Temple's inequality for atoms coupled to cavities on a star with four arms

The bonds ⟨ij⟩ are 1–2, 1–3, 1–4, 1–5. N bosonic excitations hop by −Σ t(bᵢ†bⱼ + bⱼ†bᵢ). On sites 2, 3, 4 and 5 a two-level atom holds at most one, at energy δ, and elsewhere a cavity holds any number, at energy 0. Enclose the lowest eigenvalue E₀ for
  (a) N = 3; t = 1; δ = −6
  (b) N = 3; t = 1; δ = −1
  (c) N = 3; t = 1; δ = 1

Bounds on energies and overlaps are rounded outwards (lower ones down, upper ones up). Percentages come from the rounded numbers as printed.

(a) Use the symmetric wavefunction ψ of the N positions, labelled by the sites' occupations. A hop from a site with n bosons then carries a factor n. No off-diagonal element is positive, so by Perron–Frobenius some ground state is nonnegative and has every symmetry. Up to the site permutations (2 3 4 5) and (2 3), the amplitudes (with their weights) are ψ₁ on 30000 (1), ψ₂ on 21000 (12), ψ₃ on 11100 (36), ψ₄ on 01110 (24). The weight w counts the configurations that share an amplitude, times N!/Π nᵢ!. H is symmetric for the squared norm Σ wψ², and ⟨H⟩ = Σ wψ(Hψ)/Σ wψ². On the amplitudes, H acts as
  (Hψ)₁ = −12ψ₂
  (Hψ)₂ = −ψ₁ − 6ψ₂ − 6ψ₃
  (Hψ)₃ = −2ψ₂ − 12ψ₃ − 2ψ₄
  (Hψ)₄ = −3ψ₃ − 18ψ₄

Delete row and column 4. What is left maps (1, 1, 1) to (−12, −13, −14), so none of its levels is below the smallest entry-by-entry ratio of the second vector to the first (Barta). By interlacing, the second level of these equations is at least β = −14. Then ⟨(H − E₀)(H − β)⟩ ≥ 0 gives E₀ ≥ ⟨H⟩ − σ²/(β − ⟨H⟩), for a state of variance σ² with ⟨H⟩ < β (Temple), while E₀ ≤ ⟨H⟩.

ψ = (0, 0, 1, 3) has Hψ = (0, −6, −18, −57), and
  ⟨ψ|ψ⟩ = 36 + 216 = 252
  ⟨ψ|Hψ⟩ = −648 − 4104 = −4752
  ⟨Hψ|Hψ⟩ = 432 + 11664 + 77976 = 90072
So ⟨H⟩ = −4752/252 = −132/7 ≤ −18.8571 and σ² = 90072/252 − (4752/252)² ≈ 1.8367. In terms of the three sums, Temple's bound is (β⟨ψ|Hψ⟩ − ⟨Hψ|Hψ⟩)/(β⟨ψ|ψ⟩ − ⟨ψ|Hψ⟩), so E₀ ≥ [−14·(−4752) − 90072]/[−14·252 + 4752] = −327/17 ≥ −19.2353.

ψ = (1, 2, 4, 12) has Hψ = (−24, −37, −76, −228), and
  ⟨ψ|ψ⟩ = 1 + 48 + 576 + 3456 = 4081
  ⟨ψ|Hψ⟩ = −24 − 888 − 10944 − 65664 = −77520
  ⟨Hψ|Hψ⟩ = 576 + 16428 + 207936 + 1247616 = 1472556
So ⟨H⟩ = −77520/4081 ≤ −18.9953 and σ² = 1472556/4081 − (77520/4081)² ≈ 0.0090. Then E₀ ≥ [−14·(−77520) − 1472556]/[−14·4081 + 77520] ≥ −18.9972. This state's squared overlap with the ground state is at least (β − ⟨H⟩)/(β − E₀) (Eckart), and so by the lower bound at least 0.999.

Hence −18.9972 ≤ E₀ ≤ −18.9953, a gap of 0.19% of the trial energy's depth below the best unsymmetrized configuration (at −18). Numerically (uncertified) E₀ ≈ −18.99581, so the lower bound has 73% of the slack.

(b) Now
  (Hψ)₁ = −12ψ₂
  (Hψ)₂ = −ψ₁ − ψ₂ − 6ψ₃
  (Hψ)₃ = −2ψ₂ − 2ψ₃ − 2ψ₄
  (Hψ)₄ = −3ψ₃ − 3ψ₄

Delete row and column 3. What is left maps (3, 1, 1) to (−12, −4, −3), so β = −4.

ψ = (4, 2, 1, 1) has Hψ = (−24, −12, −8, −6), and
  ⟨ψ|ψ⟩ = 16 + 48 + 36 + 24 = 124
  ⟨ψ|Hψ⟩ = −96 − 288 − 288 − 144 = −816
  ⟨Hψ|Hψ⟩ = 576 + 1728 + 2304 + 864 = 5472
So ⟨H⟩ = −816/124 = −204/31 ≤ −6.5806 and σ² = 5472/124 − (816/124)² ≈ 0.8241. Then E₀ ≥ [−4·(−816) − 5472]/[−4·124 + 816] = −69/10 = −6.9.

ψ = (16, 9, 6, 5) has Hψ = (−108, −61, −40, −33), and
  ⟨ψ|ψ⟩ = 256 + 972 + 1296 + 600 = 3124
  ⟨ψ|Hψ⟩ = −1728 − 6588 − 8640 − 3960 = −20916
  ⟨Hψ|Hψ⟩ = 11664 + 44652 + 57600 + 26136 = 140052
So ⟨H⟩ = −20916/3124 = −5229/781 ≤ −6.6952 and σ² = 140052/3124 − (20916/3124)² ≈ 0.0044. Then E₀ ≥ [−4·(−20916) − 140052]/[−4·3124 + 20916] ≥ −6.6970. This state's squared overlap with the ground state is at least 0.999.

Hence −6.6970 ≤ E₀ ≤ −6.6952, a gap of 0.049% of the trial energy's depth below the best unsymmetrized configuration (at −3). Numerically E₀ ≈ −6.69651, so the upper bound has 73% of the slack.

(c) Now
  (Hψ)₁ = −12ψ₂
  (Hψ)₂ = −ψ₁ + ψ₂ − 6ψ₃
  (Hψ)₃ = −2ψ₂ + 2ψ₃ − 2ψ₄
  (Hψ)₄ = −3ψ₃ + 3ψ₄

Delete row and column 2. What is left maps (1, 1, 1) to (0, 0, 0), so β = 0.

ψ = (4, 1, 0, 0) has Hψ = (−12, −3, −2, 0), and
  ⟨ψ|ψ⟩ = 16 + 12 = 28
  ⟨ψ|Hψ⟩ = −48 − 36 = −84
  ⟨Hψ|Hψ⟩ = 144 + 108 + 144 = 396
So ⟨H⟩ = −84/28 = −3 and σ² = 396/28 − (84/28)² ≈ 5.1429. Then E₀ ≥ [−396]/[84] = −33/7 ≥ −4.7143.

ψ = (14, 5, 2, 1) has Hψ = (−60, −21, −8, −3), and
  ⟨ψ|ψ⟩ = 196 + 300 + 144 + 24 = 664
  ⟨ψ|Hψ⟩ = −840 − 1260 − 576 − 72 = −2748
  ⟨Hψ|Hψ⟩ = 3600 + 5292 + 2304 + 216 = 11412
So ⟨H⟩ = −2748/664 = −687/166 ≤ −4.1385 and σ² = 11412/664 − (2748/664)² ≈ 0.0591. Then E₀ ≥ [−11412]/[2748] = −951/229 ≥ −4.1529. This state's squared overlap with the ground state is at least 0.996.

Hence −4.1529 ≤ E₀ ≤ −4.1385, a gap of 0.35% of the trial energy's depth below the best unsymmetrized configuration (at 0). Numerically E₀ ≈ −4.1505, so the upper bound has 83% of the slack.